Weighted Anderson clusters for a spin-½ Heisenberg strip with two sites, three triangles and one square per cell

Each cell n ∈ ℤ has spins aₙ and bₙ of length ½ (ħ = 1), and

H = Σₙ [aₙ·bₙ + bₙ·aₙ₊₁ + aₙ·aₙ₊₁ − 0.5 (aₙ·bₙ₊₁ + bₙ·aₙ₊₂)].

Bound the ground-state energy per cell, e, by sharing each coupling among its copies in a finite cluster, equally and then optimally.

Gaps come from the printed, rounded bounds.

If the translates of K add up to H, then e is at least K's lowest level. All bounds are verified and rounded outwards. On the consecutive sites b₁, a₂, b₂, a₃, b₃ (written b₁…b₃), equal shares give

K = (1/2) (a₂·b₂ + a₃·b₃ + b₁·a₂ + b₂·a₃) + a₂·a₃ − (1/2) (a₂·b₃ + b₁·a₃).

The sectors of K begin at −1.2754 for total spin ½ (5 multiplets), −0.925 for 3/2 (4) and 0.5 for 5/2 (1). The lowest is a root of 32λ³ + 16λ² − 34λ − 3. So e ≥ −1.276.

The lowest multiplet has ⟨a₂·b₂⟩ = −0.06 and ⟨a₃·b₃⟩ = −0.51; ⟨b₁·a₂⟩ = −0.51 and ⟨b₂·a₃⟩ = −0.06. To first order, moving part of a positive coupling to a copy with a higher mean raises the level. Optimizing and rounding gives

K = a₂·b₂ + b₂·a₃ + a₂·a₃ − 0.5 a₂·b₃ − 0.5 b₁·a₃.

The sectors of K begin at −1 for total spin ½, −0.935 for 3/2 and 0.5 for 5/2. So e ≥ −1.

Matrix-product states of bond dimension χ give e ≤ −0.809 (χ = 2), −0.846 (χ = 4), −0.859 (χ = 8), −0.867 (χ = 16), −0.869 (χ = 32) and −0.870 (χ = 48). For 12 of the 20 clusters tried, picked by their results, the table has the lower bound with equal shares, that level's total spin, and the bound with optimized shares. A gap is the distance to −0.870 as a fraction of |e| ≈ 0.870.

cluster | spins | states | equal shares | total spin | gap | optimized | gap | time
a₁…a₃ | 5 | 32 | −1 | ½ | 15% | −1 | 15% | 0.01 s
a₁…b₃ | 6 | 64 | −1.046 | 0 | 20% | −1 | 15% | 0.02 s
a₁…a₄ | 7 | 128 | −0.952 | ½ | 9.4% | −0.944 | 8.5% | 0.04 s
a₁…b₄ | 8 | 256 | −1.006 | 0 | 16% | −0.924 | 6.2% | 0.1 s
a₁…a₅ | 9 | 512 | −0.920 | ½ | 5.7% | −0.907 | 4.3% | 0.1 s
a₁…b₅ | 10 | 1024 | −0.957 | 0 | 10% | −0.903 | 3.8% | 0.4 s
b₁…b₆ | 11 | 2048 | −1.002 | ½ | 15% | −0.900 | 3.4% | 0.7 s
a₁…b₆ | 12 | 4096 | −0.942 | 0 | 8.3% | −0.900 | 3.4% | 4 s
a₁…a₇ | 13 | 8192 | −0.911 | ½ | 4.7% | −0.893 | 2.6% | 2 s
b₁…b₇ | 13 | 8192 | −0.977 | ½ | 12% | −0.894 | 2.8% | 4 s
a₁…b₇ | 14 | 16384 | −0.939 | 0 | 7.9% | −0.890 | 2.3% | 8 s
b₁…a₈ | 14 | 16384 | −0.939 | 0 | 7.9% | −0.890 | 2.3% | 8 s

So −0.890 ≤ e ≤ −0.870. The lower bound comes from the row a₁…b₇, by a separate certificate that is not printed. Optimized, a₁…a₅ already beats the −0.911 of 13 spins with equal shares. On b₁…b₆ optimizing gains 0.102. With the rest kept equal, reweighting aₙ·bₙ, bₙ·aₙ₊₁ and aₙ·aₙ₊₁ alone recovers 98% of the unrounded gain; aₙ·bₙ₊₁ and bₙ·aₙ₊₂ alone, 4% (separate gains need not add up).

On b₁…a₈, the rounded shares below, listed from left to right, prove e ≥ −0.892. This cluster's −0.890 in the table above uses the shares before rounding. At the optimum, some state of the lowest level gives all copies of a term one mean. The means are uncertified.

term | copies' means at equal shares | new shares | common mean at the optimum | trial state
aₙ·bₙ | −0.21, −0.39, −0.37, −0.37, −0.31, −0.31 | 0.06, 0.19, 0.28, 0.26, 0.14, 0.07 | −0.243 | −0.345
bₙ·aₙ₊₁ | −0.56, −0.15, −0.08, −0.10, −0.14, −0.17, −0.16 | 0, 0.1, 0.22, 0.27, 0.24, 0.13, 0.04 | −0.257 | −0.154
aₙ·aₙ₊₁ | −0.24, −0.20, −0.22, −0.15, −0.23, −0.26 | 0.08, 0.2, 0.28, 0.24, 0.14, 0.06 | −0.185 | −0.180
aₙ·bₙ₊₁ | 0.20, 0.22, 0.20, 0.20, 0.24 | −0.03, −0.09, −0.15, −0.14, −0.09 | 0.205 | 0.200
bₙ·aₙ₊₂ | 0.17, 0.21, 0.19, 0.16, 0.19, 0.24 | −0.08, −0.1, −0.12, −0.11, −0.07, −0.02 | 0.204 | 0.182

Periodic rings have the uncertified energies per cell −0.8978 for 6 cells (below [−0.890, −0.870]), −0.8808 for 7 (inside) and −0.8597 for 8 (above).

With coupling J on aₙ·bₙ₊₁ and bₙ·aₙ₊₂, the cluster b₁…b₃ has these rounded best shares. The upper bounds use χ ≤ 16.

J | equal-share bound | shares of aₙ·bₙ | bₙ·aₙ₊₁ | e ≥ | e ≤
−0.25 | −1.158 | 1, 0 | 0, 1 | −0.875 | −0.785
−0.75 | −1.397 | 1, 0 | 0, 1 | −1.125 | −0.967
−1 | −1.518 | 1, 0 | 0, 1 | −1.25 | −1.075
−1.5 | −1.764 | 1, 0 | 0, 1 | −1.5 | −1.301